Ground state of 4 logarithmic charges on the half-line x > −3 beside 2 fixed charges

4 classical unit charges move on the half-line x > −3, with the pair energy −ln|x − x′|. Each also has the energy U(x) = x − ln|x + 3| − 3 ln|x|, from a uniform field, a charge 1 fixed at −3 and a charge 3 fixed at 0. Find the lowest energy E₀, and how many charges lie on each side of 0.

Bounds, including the cost of any other n, are rounded outwards (lower ones down, upper ones up). Gaps come from the printed bounds.

With the order fixed, and the number n of charges left of 0, every term is convex, so the energy lies above its tangent plane and a stationary point is that sector's minimum. Following Stieltjes, let y = Π(x − x_i). The force on x_i from the other mobile charges is y″/(2y′), and must equal U′ = 1 − 1/(x + 3) − 3/x. So (x² + 3x)y″ + (−2x² + 2x + 18)y′ vanishes at all 4 zeros of y, and is a multiple of y. The leading power fixes the factor as −8x + λ, with λ still free.

Moving −8xy to the left leaves a tridiagonal eigenvalue problem for λ:
1 ↦ 8x
x ↦ 6x² + 2x + 18
x² ↦ 4x³ + 6x² + 42x
x³ ↦ 2x⁴ + 12x³ + 72x²
x⁴ ↦ 20x⁴ + 108x³
The leading minors of λ minus this matrix, by the three-term recursion, are
λ
λ² − 2λ − 144
λ³ − 8λ² − 384λ + 864
λ⁴ − 20λ³ − 576λ² + 6048λ + 31104
λ⁵ − 40λ⁴ − 392λ³ + 19296λ² − 6912λ − 808704

The last has 5 real roots. Each gives a y with a different n, as isolating its zeros in interval arithmetic shows, so every sector is covered. Σx and E use the unrounded zeros.
λ | Σx | zeros | n | E, at least
−20.636 | 20.318 | 1.726, 3.469, 5.842, 9.28 | 0 | −12.9898
−6.196 | 13.098 | −2.611, 2.483, 4.888, 8.338 | 1 | −18.8028
7.763 | 6.119 | −2.745, −2.11, 3.717, 7.257 | 2 | −20.763050
21.953 | −0.977 | −2.81, −2.359, −1.636, 5.828 | 3 | −19.1076
37.116 | −8.558 | −2.85, −2.499, −1.96, −1.249 | 4 | −13.7158
Each sector attains its E, so −20.763050 ≤ E₀ ≤ −20.763049, with n = 2. Any other n costs at least 1.6 more. For n = 2, y ≈ x⁴ − 6.119x³ − 20.52x² + 67.39x + 156.3.

Cluster bounds, for comparison. Averaging over all subsets of m charges, E is 12/(m(m − 1)) times the mean energy of a subset in the weaker field tU, with t = (m − 1)/3. The same equation gives a subset's minimum. The last column is the gap per pair, relative to the unit coupling.
m | t | best positions | minimum | factor | lower bound | gap
2 | 1/3 | −2.602, 5.718 | −4.19459 | 6 | −25.168 | 73%
3 | 2/3 | −2.755, −1.929, 5.802 | −10.67079 | 2 | −21.342 | 9.6%